Cutting planes from counting electrons and coupling spins: the valence electrons of BeAs at 3.50 Å

BeAs, with its nuclei 3.50 Å apart along z. We keep 7 electrons in 8 delocalized ROHF/def2-TZVP orbitals of the doublet, named by their main parts, and freeze the other 30. Filled in the mean field: 1 = s(As), 2 = s(Be), 3 = px(As). Half filled: 4 = py(As). Empty: 5 = pz(As) − pz(Be), 6 = py(Be), 7 = px(Be), 8 = pz(As) + pz(Be).

H = Σ h_pq E_pq + ½ Σ (pq|rs)(E_pq E_rs − δ_qr E_ps), where E_pq = a_p†a_q + b_p†b_q, and a and b annihilate up and down electrons. Our bounds are for this finite model, defined by these rounded integrals, with h_pq = h_qp, (pq|rs) = (qp|rs) = (rs|pq) and all others zero. Repulsion integrals under 6 were replaced by their mean field. All energies are in millihartree.
h11 = −2524, h22 = −1457, h33 = −1995, h44 = −2012, h55 = −1863, h66 = −1238, h77 = −1242, h88 = −1436, h12 = 45, h15 = 48, h18 = 64, h25 = 200, h28 = −79, h37 = 44, h46 = 36, h58 = −291
(11|11) = 447, (11|22) = 162, (11|33) = 389, (11|44) = 394, (11|55) = 335, (11|66) = 146, (11|77) = 147, (11|88) = 213, (22|22) = 335, (22|33) = 156, (22|44) = 156, (22|55) = 208, (22|66) = 336, (22|77) = 335, (22|88) = 309, (33|33) = 376, (33|44) = 338, (33|55) = 293, (33|66) = 142, (33|77) = 144, (33|88) = 195, (44|44) = 389, (44|55) = 295, (44|66) = 143, (44|77) = 142, (44|88) = 196, (55|55) = 302, (55|66) = 193, (55|77) = 193, (55|88) = 240, (66|66) = 365, (66|77) = 326, (66|88) = 297, (77|77) = 364, (77|88) = 297, (88|88) = 314
(13|13) = 83, (14|14) = 85, (15|15) = 65, (18|18) = 20, (25|25) = 33, (26|26) = 71, (27|27) = 70, (28|28) = 58, (34|34) = 21, (35|35) = 18, (45|45) = 17, (56|56) = 7, (57|57) = 7, (58|58) = 72, (67|67) = 19, (68|68) = 17, (78|78) = 17
(11|12) = −17, (11|18) = −17, (11|25) = −54, (11|28) = 9, (11|37) = −19, (11|46) = −15, (11|58) = 101, (22|12) = 14, (22|15) = −24, (22|25) = 29, (22|28) = 25, (22|37) = 11, (22|46) = 8, (22|58) = −65, (33|12) = −14, (33|18) = −14, (33|25) = −45, (33|28) = 10, (33|37) = −18, (33|46) = −11, (33|58) = 80, (44|12) = −14, (44|18) = −14, (44|25) = −46, (44|28) = 10, (44|37) = −15, (44|46) = −14, (44|58) = 81, (55|12) = −6, (55|18) = −9, (55|25) = −29, (55|37) = −8, (55|46) = −6, (55|58) = 50, (66|12) = 14, (66|15) = −22, (66|25) = 36, (66|28) = 20, (66|37) = 11, (66|46) = 10, (66|58) = −68, (77|12) = 14, (77|15) = −22, (77|25) = 36, (77|28) = 20, (77|37) = 13, (77|46) = 8, (77|58) = −68, (88|12) = 10, (88|15) = −22, (88|18) = −7, (88|25) = 14, (88|28) = 22, (88|37) = 6, (88|58) = −42
(12|15) = −15, (12|18) = −6, (12|28) = 6, (12|58) = −11, (13|17) = −7, (13|27) = 7, (14|26) = 7, (15|18) = 33, (15|28) = −12, (15|58) = 11, (25|28) = −26, (25|58) = −38, (26|56) = 15, (26|68) = 6, (27|57) = 15, (27|78) = 6, (35|38) = 9, (37|58) = −10, (45|48) = 9, (46|58) = −8, (56|68) = −6, (57|78) = −6

How far can a lower bound on the energy E of the lowest doublet be raised by linear inequalities that can be derived by hand, with no new matrix conditions? The variational 2-RDM (two-electron reduced density matrix) lower bound, or bootstrap, is a semidefinite program. Its unknowns are the one- and two-body moments (expectation values), and it minimizes ⟨H⟩ under conditions that the true state meets. The moments that it finds, the minimizer, need not be those of any state. They can be taken real, and averaged over spin rotations and the changes of orbitals' signs that leave H unchanged. For an open shell, averaging over rotations makes the program smaller but the bound weaker. We start with the sum rules ⟨N⟩ = 7, ⟨E_pq N⟩ = 7⟨E_pq⟩ and ⟨S²⟩ = ¾, and with ⟨O†O⟩ ≥ 0 for every O that removes two electrons (the P condition), adds two (Q) or moves one (G). At each step we try several further conditions, and keep the cheapest that gains at least two thirds as much as the best.

For orbital 1, say, n1 = E11, m1 = 2 − n1, q1 = n1 − 1, S1 is its spin, and z1, s1 and d1 project on zero, single and double occupation. A configuration lists the number of electrons in each orbital. The upper bound comes from a truncated configuration-interaction (CI) trial state, here CI in the configurations 22111000, 21111001, 21112000, 20111200, 20111020, 20111002, 22110001 and 21110002, at −8528.015. Its main configurations, with their weights rounded down, are 22111000 69.1%, 21111001 13.7%, 21112000 10.8%, 21110002 1.7%, 20111002 1.6%, 20111200 1.4%. We build several such states with the help of full CI, which is affordable here, and pick one with a small error. Full CI also guides the search, by showing how much is left to gain. Numbers are computed in floating point unless they are called proved. Proved bounds are rounded outwards. Unproved energies and gains can be off by 1 in their last digit, as we round them so that they add up. Working uses the printed numbers, an expectation value given without working uses the unrounded moments, and a 0 may be a small number rounded.

Step 1. P, Q and G give −8565.049, which leaves a gap of 37.034. We show a few of the moments, rounded, in units of 10⁻³. We mostly pick ones that differ a lot from the trial state's, or that a test below depends on.
moment | meaning | trial state | minimizer
m2n7 | holes in s(Be) times electrons in px(Be) | 57 | 171
S2·S4 | spin correlation of s(Be) and py(As) | −104 | −195
S2·S5 | spin correlation of s(Be) and orbital 5 | −84 | −158
S2·S8 | spin correlation of s(Be) and orbital 8 | 27 | −3
S3·S5 | spin correlation of px(As) and orbital 5 | −280 | 56
S4·S5 | spin correlation of py(As) and orbital 5 | −394 | 27
E85 | an electron from orbital 5 to orbital 8 | −48 | 21
Against the trial state, the minimizer changes the terms of H that move no electrons by +29.01. Among the others, it saves most on moving an electron from orbital 5 to orbital 8 (−14.82), then an electron from s(Be) to orbital 5 (−10.57), then a pair from px(As) to orbital 5 (−5.66).

To find the numbered tests, we scan thousands of simple inequalities at the minimizer, and pick a few that it breaks, favouring short ones with a large estimated gain.

(1) The spin of s(Be) can't pair fully with px(As), py(As) and orbital 5 at once. They have spin j ≤ 3/2, and its product with a spin ½ is at least −(j + 1)/2. So S2·(S3 + S4 + S5) ≥ −(5/4) s2.
⟨(5/4) s2 + S2·S3 + S2·S4 + S2·S5⟩ = (5/4)(287) + (−171) + (−195) + (−158) ≈ −165, which is impossible. The trial state gives 43. Mixing in 165/208 ≈ 79% of the trial state would repair it, so alone it can close at most that much of the gap.

(2) Let T = S2 + S8, the spin of s(Be) and orbital 8, and R = S − T. They must couple to spin ½, so T·S = ½(S² + T² − R²) is 0 if T² = 0, and otherwise has these ranges: T² = ¾, −¼ to ¾; T² = 2, −½ to 1. So T² + 3 T·S ≥ 0.
⟨T²⟩ = ⟨¾ s2 + ¾ s8 + 2 S2·S8⟩ = ¾(287) + ¾(113) + 2(−3) = 294
⟨T·R⟩ = ⟨S1·S2 + S2·S3 + S2·S4 + S2·S5 + S2·S6 + S2·S7 + S1·S8 + S3·S8 + S4·S8 + S5·S8 + S6·S8 + S7·S8⟩ = 0 + (−171) + (−195) + (−158) + 5 + 13 + 0 + (−82) + (−104) + (−38) + 5 + 8 = −717
With T·S = T² + T·R, ⟨T² + 3 T·S⟩ = ⟨4 T² + 3 T·R⟩ = 4(294) + 3(−717) = −975, which is impossible. The trial state gives 70.

(3) An odd number of electrons in orbitals 2, 5, 7 and 8 leaves a net spin. With Y = m2 − q5 − n7 − n8 and T = S2 + S5 + S7 + S8, Y + 2Tz is odd, so its square is at least 1, and averaging over rotations gives 3Y² + 4T² ≥ 3.
⟨Y²⟩ = ⟨1 + m2 + n7 + n8 + 2 z2 − s5 + 2 d7 + 2 d8 − 2 m2q5 − 2 m2n7 − 2 m2n8 + 2 q5n7 + 2 q5n8 + 2 n7n8⟩ = 1000 + 432 + 113 + 209 + 2(73) − 469 + 2(35) + 2(48) − 2(84) − 2(171) − 2(302) + 2(−40) + 2(−113) + 2(63) = 303
⟨T²⟩ = ⟨¾ s2 + ¾ s5 + ¾ s7 + ¾ s8 + 2 S2·S5 + 2 S2·S7 + 2 S2·S8 + 2 S5·S7 + 2 S5·S8 + 2 S7·S8⟩ = ¾(287) + ¾(469) + ¾(43) + ¾(113) + 2(−158) + 2(13) + 2(−3) + 2(−15) + 2(−38) + 2(8) = 298
⟨3Y² + 4T² − 3⟩ = 3(303) + 4(298) − 3000 = −899, which is impossible. The trial state gives 284. So alone it can close at most 899/1183 ≈ 76% of the gap.

A triangle inequality says that the probabilities of an occupation pattern on three spin orbitals and of its opposite have a nonnegative sum.
A condition's cost is its number of Lagrange multipliers: one for an equation or inequality, and r(r + 1)/2 for each spin block with r rows, which makes 6304 for P, Q and G. Its gain is the rise in the bound when we add it and solve again.
condition | cost | gain
(1) alone | 1 | 2.990
(2) alone | 1 | 7.725
(3) alone | 1 | 0.731
(2) for every choice of orbitals | 28 | 11.349
all triangle inequalities | 1120 | 1.096
We keep (2) alone, and the gap falls to 29.309.

Step 2.
moment | meaning | trial state | minimizer
s3 | px(As) singly occupied | 1000 | 531
S3·S5 | spin correlation of px(As) and orbital 5 | −280 | −3
S3·S7 | spin correlation of px(As) and px(Be) | 0 | −64
S4·S7 | spin correlation of py(As) and px(Be) | 0 | −78
E85 | an electron from orbital 5 to orbital 8 | −48 | 91

(4) The spin of px(Be) can't pair fully with px(As) and py(As) at once. They have spin j ≤ 1. So S7·(S3 + S4) ≥ −s7.
⟨s7 + S3·S7 + S4·S7⟩ = 59 + (−64) + (−78) = −83, which is impossible. The trial state gives 0.

(5) The spin of py(As) can couple to px(Be) only while that holds one electron, and S4·S7 is −¾ in a singlet and ¼ in a triplet. So S4·S7 ≥ −¾ s7.
⟨¾ s7 + S4·S7⟩ = ¾(59) + (−78) ≈ −34, which is impossible. The trial state gives 0.

(6) While px(Be) holds one electron, the other orbitals have spin 0 or 1, to make ½ in all. Then S7·S = ½(S² + S7² − (S − S7)²) is ¾ or −¼. So S7·S ≥ −¼ s7.
⟨S7·S⟩ = ⟨¾ s7 + S1·S7 + S2·S7 + S3·S7 + S4·S7 + S5·S7 + S6·S7 + S7·S8⟩ = ¾(59) + 0 + 14 + (−64) + (−78) + (−28) + 1 + (−4) ≈ −115
⟨¼ s7 + S7·S⟩ = ¼(59) + (−115) ≈ −100, which is impossible. The trial state gives 0.

condition | cost | gain
(4) alone | 1 | 0.731
(5) alone | 1 | 0.182
(6) alone | 1 | 1.048
(1) alone | 1 | 0.021
(4), (5) and (6) | 3 | 1.062
(6) for every choice of orbitals | 8 | 3.559
(5) for every choice of orbitals | 56 | 1.069
(4) for every choice of orbitals | 168 | 2.984
all triangle inequalities | 1120 | 1.170
The last addition has cut the gain of (1) from 2.990 to 0.021. We keep (6) for every choice of orbitals, and the gap falls to 25.750.

Step 3.
moment | meaning | trial state | minimizer
d7 | px(Be) doubly occupied | 14 | 33
s3 | px(As) singly occupied | 1000 | 578
q5n8 | excess electrons in orbital 5 times electrons in orbital 8 | −35 | −124
E85 | an electron from orbital 5 to orbital 8 | −48 | 43
E54² | a pair from py(As) to orbital 5 | 0 | −106

(7) An odd number of electrons in orbitals 2, 5, 7 and 8 leaves a net spin. With Y = m2 − q5 − n7 − n8 and T = S2 + S5 − S7 + S8, Y + 2Tz is odd, so 3Y² + 4T² ≥ 3.
⟨Y²⟩ = ⟨1 + m2 + n7 + n8 + 2 z2 − s5 + 2 d7 + 2 d8 − 2 m2q5 − 2 m2n7 − 2 m2n8 + 2 q5n7 + 2 q5n8 + 2 n7n8⟩ = 1000 + 367 + 83 + 203 + 2(83) − 412 + 2(33) + 2(47) − 2(82) − 2(138) − 2(290) + 2(−18) + 2(−124) + 2(45) = 353
⟨T²⟩ = ⟨¾ s2 + ¾ s5 + ¾ s7 + ¾ s8 + 2 S2·S5 − 2 S2·S7 + 2 S2·S8 − 2 S5·S7 + 2 S5·S8 − 2 S7·S8⟩ = ¾(202) + ¾(412) + ¾(16) + ¾(109) + 2(−112) − 2(5) + 2(8) − 2(−9) + 2(−29) − 2(5) ≈ 286
⟨3Y² + 4T² − 3⟩ = 3(353) + 4(286) − 3000 = −797, which is impossible. The trial state gives 284. So alone it can close at most 797/1081 ≈ 74% of the gap.

(8) An orbital that is empty or doubly occupied acts as a spin ½ (Anderson's pseudospin), which adding a pair flips. W = ¼[(n4 − 1)(n5 − 1) − (E45² + E54²)] is a product of the pseudospins of py(As) and orbital 5. It is ¼ or −¾ if neither is singly occupied, and otherwise 0. So W ≤ ¼(1 − s4).
⟨¼(1 − s4) − W⟩ = ⟨¼ − ¼ s4 − ¼ q4q5 + ½ E54²⟩ = 250 − ¼(912) − ¼(4) + ½(−106) = −32, which is impossible. The trial state gives 0.

(9) W = 2 S3·S7 + S5·S7 vanishes unless px(Be) has an unpaired electron. If only orbital 3 has one too, W ≥ −3/2, and if only 5 has, W ≥ −¾. If both have, W is ¾ in the quartet and −¾ ± ½√3 in the doublets. So, rounding down, W ≥ −(13/8) s7.
⟨(13/8) s7 + 2 S3·S7 + S5·S7⟩ = (13/8)(16) + 2(−26) + (−9) = −35, which is impossible. The trial state gives 0.

condition | cost | gain
(7) alone | 1 | 0.559
(8) alone | 1 | 0.057
(9) alone | 1 | 0.130
(7), (8) and (9) | 3 | 0.752
(8) for every choice of orbitals | 56 | 0.064
(4) for every choice of orbitals | 168 | 0.178
(9) for every choice of orbitals | 336 | 0.154
all triangle inequalities | 1120 | 0.474
We keep (7) alone, and the gap falls to 25.191.

Step 4.
moment | meaning | trial state | minimizer
d7 | px(Be) doubly occupied | 14 | 34
s3 | px(As) singly occupied | 1000 | 558
s5 | orbital 5 singly occupied | 874 | 402
m2n6 | holes in s(Be) times electrons in py(Be) | 59 | 139
E85 | an electron from orbital 5 to orbital 8 | −48 | 38
Against the trial state, the minimizer changes the terms of H that move no electrons by +31.01. Among the others, it saves most on moving an electron from orbital 5 to orbital 8 (−11.12), then a pair from px(As) to orbital 5 (−7.82), then a pair from s(Be) to py(Be) (−6.05).

(10) The spin of py(As) can couple to px(As) only while that holds one electron. So S3·S4 ≤ ¼ s3.
⟨¼ s3 − S3·S4⟩ = ¼(558) − 192 = −52.5, which is impossible. The trial state gives 6.4.

(11) W = 3 S5·S7 + 2 S3·S7 vanishes unless px(Be) has an unpaired electron. If only orbital 5 has one too, W ≥ −9/4, and if only 3 has, W ≥ −3/2. If both have, W is 5/4 in the quartet and −5/4 ± ½√7 in the doublets. So, rounding down, W ≥ −(21/8) s7.
⟨(21/8) s7 + 3 S5·S7 + 2 S3·S7⟩ = (21/8)(14) + 3(−10) + 2(−21) ≈ −35, which is impossible. The trial state gives 0.

(12) An odd number of electrons in orbitals 2, 5, 6 and 8 leaves a net spin. With Y = m2 − q5 − n6 − n8 and T = S2 + S5 − S6 + S8, Y + 2Tz is odd, so 3Y² + 4T² ≥ 3.
⟨Y²⟩ = ⟨1 + m2 + n6 + n8 + 2 z2 − s5 + 2 d6 + 2 d8 − 2 m2q5 − 2 m2n6 − 2 m2n8 + 2 q5n6 + 2 q5n8 + 2 n6n8⟩ = 1000 + 381 + 80 + 199 + 2(76) − 402 + 2(33) + 2(43) − 2(37) − 2(139) − 2(281) + 2(−46) + 2(−113) + 2(30) = 390
⟨T²⟩ = ⟨¾ s2 + ¾ s5 + ¾ s6 + ¾ s8 + 2 S2·S5 − 2 S2·S6 + 2 S2·S8 − 2 S5·S6 + 2 S5·S8 − 2 S6·S8⟩ = ¾(228) + ¾(402) + ¾(14) + ¾(113) + 2(−82) − 2(5) + 2(13) − 2(−4) + 2(−33) − 2(4) ≈ 354
⟨3Y² + 4T² − 3⟩ = 3(390) + 4(354) − 3000 = −414, which is impossible. The trial state gives 281. So alone it can close at most 414/695 ≈ 60% of the gap.

condition | cost | gain
(10) alone | 1 | 0.028
(11) alone | 1 | 0.087
(12) alone | 1 | 0.182
(10), (11) and (12) | 3 | 0.354
(10) for every choice of orbitals | 56 | 0.231
(4) for every choice of orbitals | 168 | 0.194
(11) for every choice of orbitals | 336 | 0.178
all triangle inequalities | 1120 | 0.145
We keep (10), (11) and (12), and the gap falls to 24.837.

In one more step we solve with 9 conditions, but the one that we would keep narrows the gap by under 1%. We stop without it.

Erdahl's T1 condition is ⟨O†O + OO†⟩ ≥ 0 for any sum O of products of three annihilators. The three-body terms cancel. T2 is like T1, but for products of a creator followed by two annihilators. T2′ extends T2 by letting each of its two squares add its own single annihilators, on any of the same orbitals, to O.
These four additions cost 13, and close 33% of the gap. Leaving out each addition in turn would lose 0.000, 4.067, 0.330 and 0.354. So (2) could now be dropped. For comparison, P, Q and G would leave 32.087 with all of T1 at a cost of 15792, or 11.622 with all of T2′ at a cost of 164856. On top of all of T2′, our inequalities would still gain 2.593, so it doesn't imply them all.

For the member of the multiplet with Sz = S, which S₊ annihilates, instead of the average over rotations, P, Q and G alone would cost 18200 and leave an energy gap of 18.504.

For the conditions that we kept, the Lagrange multipliers write H as a constant plus terms with nonnegative expectation values (a sum-of-squares certificate, too long to print). Rounding them and the trial state, checking in exact arithmetic and rounding the result outwards proves −8552.853 ≤ E ≤ −8528.014.
Evaluating the certificate in the trial state shows where the remaining gap is, rounded so as to add up: 6.898 in P, 1.933 in Q, 15.237 in G, 0.197 in (6) for every choice of orbitals, 0.321 in (7) and 0.251 in (10), (11) and (12). The other condition has under 0.001. Full CI gives −8534.219, so 6.204 of the gap is the trial state's own error.